The hyperfine ground state of a manganese ion with 35 nuclei

A spin 5/2, S₁, has H = Σ A S₁·I (model values, MHz) with 1 × ⁵⁵Mn (I = 5/2, A = 60), 12 × ³⁵Cl (I = 3/2, A = 24), 12 × ¹⁴N (I = 1, A = 20), 2 × ¹⁴N (I = 1, A = 10), 2 × ¹H (I = 1/2, A = 8) and 6 × ¹H (I = 1/2, A = 4). Bound the lowest energy E₀.

Bounds are rounded outwards (lower ones down, upper ones up), term by term in the sums for δ. Errors come from the printed bounds.

E₀ is at least the sum of the minima of H's parts, and for spins a ≤ b a dot product lies between −a(b+1) and ab. Nucleus by nucleus, E₀ ≥ −60×(5/2)×(5/2 + 1) − 12×24×(3/2)×(5/2 + 1) − 12×20×1×(5/2 + 1) − 2×10×1×(5/2 + 1) − 2×8×(1/2)×(5/2 + 1) − 6×4×(1/2)×(5/2 + 1) = −3017.

Call the groups' total spins S₂ to S₇. A star of bonds has no sign problem, so by Perron–Frobenius the ground state has each at its largest size, K = 5/2 for S₂, 12×3/2 = 18 for S₃, 12×1 = 12 for S₄, 2×1 = 2 for S₅, 2×1/2 = 1 for S₆ and 6×1/2 = 3 for S₇. Lieb–Mattis gives its total spin, S = |5/2 + 18 + 12 + 2 + 1 + 3 − 5/2| = 36. The collinear state gives E₀ ≤ −(5/2)×(60×5/2 + 24×18 + 20×12 + 10×2 + 8×1 + 4×3) = −2155, and group by group E₀ ≥ −60×(5/2)×(5/2 + 1) − 24×(5/2)×(18 + 1) − 20×(5/2)×(12 + 1) − 10×2×(5/2 + 1) − 8×1×(5/2 + 1) − 4×(5/2)×(3 + 1) = −2453.

Slice the couplings into nested layers, each with one coupling to a sum of spins S(…):
  36 S₁·S₂ ≥ −36×(5/2)×(5/2 + 1) = −315
  4 S₁·S(2,3) ≥ −4×(5/2)×(41/2 + 1) = −215
  10 S₁·S(2,3,4) ≥ −10×(5/2)×(65/2 + 1) = −837.5
  2 S₁·S(2,3,4,5) ≥ −2×(5/2)×(69/2 + 1) = −177.5
  4 S₁·S(2…6) ≥ −4×(5/2)×(71/2 + 1) = −365
  4 S₁·S(2…7) ≥ −4×(5/2)×(77/2 + 1) = −395
So E₀ ≥ −2305.

Split S₁ into 5 spins 1/2, and minimize each alone. For spin 1/2 and A > 0 the ground state has every group up and the central spin down, mixed with single flip-flops. Its energy is −ΣAK/2 − δ, where the secular equation reads δ = Σ A²K/(2ΣAK + 2δ − A). Here 2ΣAK = 1724 and A²K = 60²×5/2 = 9000, 24²×18 = 10368, 20²×12 = 4800, 10²×2 = 200, 8²×1 = 64, 4²×3 = 48. The right side falls with δ, so upper and lower bounds alternate, starting from half the largest A:
  δ ≤ 30 gives δ ≥ 9000/1724 + 10368/1760 + 4800/1764 + 200/1774 + 64/1776 + 48/1780 ≥ 5.22 + 5.89 + 2.72 + 0.11 + 0.03 + 0.02 = 13.99
  δ ≥ 13.99 gives δ ≤ 9000/1691.98 + 10368/1727.98 + 4800/1731.98 + 200/1741.98 + 64/1743.98 + 48/1747.98 ≤ 5.32 + 6.01 + 2.78 + 0.12 + 0.04 + 0.03 = 14.3
  δ ≤ 14.3 gives δ ≥ 9000/1692.6 + 10368/1728.6 + 4800/1732.6 + 200/1742.6 + 64/1744.6 + 48/1748.6 ≥ 5.317 + 5.997 + 2.77 + 0.114 + 0.036 + 0.027 = 14.261
  δ ≥ 14.261 gives δ ≤ 9000/1692.522 + 10368/1728.522 + 4800/1732.522 + 200/1742.522 + 64/1744.522 + 48/1748.522 ≤ 5.318 + 5.999 + 2.771 + 0.115 + 0.037 + 0.028 = 14.268
So E₀ ≥ −5×(1724/4 + 14.268) = −2226.34.

From above, couple spins of sizes a and b to c (a ⊗ b → c), step by step. In a coupled state Sᵢ acts as gᵢS(X) (projection theorem), with g = 1 at first. Joining X to Y adds the energy G times the product S(X)·S(Y), where G = Σ A gᵢgⱼ over the bonds between them:
  Align S(2,3,4) to 65/2: g = 1/13 for spin 5/2, 24/65 for spin 12 and 36/65 for spin 18.
  Align S(5,6,7) to 6: g = 1/6 for spin 1, 1/3 for spin 2 and 1/2 for spin 3.
  S₁ with S(2,3,4), 5/2 ⊗ 65/2 → 30: product (930 − 8.75 − 1088.75)/2 = −83.75, G = 60×(1/13) + 24×(36/65) + 20×(24/65) = 1644/65, energy −27537/13; g scales by (8.75 − 83.75)/930 = −5/62 and 67/62.
  S(1,2,3,4) with S(5,6,7), 30 ⊗ 6 → 36: product (1332 − 930 − 42)/2 = 180, G = 10×(−5/62)×(1/3) + 8×(−5/62)×(1/6) + 4×(−5/62)×(1/2) = −50/93, energy −3000/31.
So E₀ ≤ −27537/13 − 3000/31 < −2215.0, with S = 36.

Diagonalizing 433 states certifies −2225.00 ≤ E₀ ≤ −2224.99 MHz. Measured from the upper end, and relative to the 69.99 that it gains below the collinear state, the errors are 1132% for nuclei, 326% for groups, 114% for layers, 1.9% for δ and 14% for the coupled state. At total Sᶻ = 36, ⟨Sᶻ⟩ ≈ −2.416 for S₁, 2.472 for S₂, 17.963 for S₃, 11.982 for S₄, 1.999 for S₅, 1.000 for S₆ and 3.000 for S₇.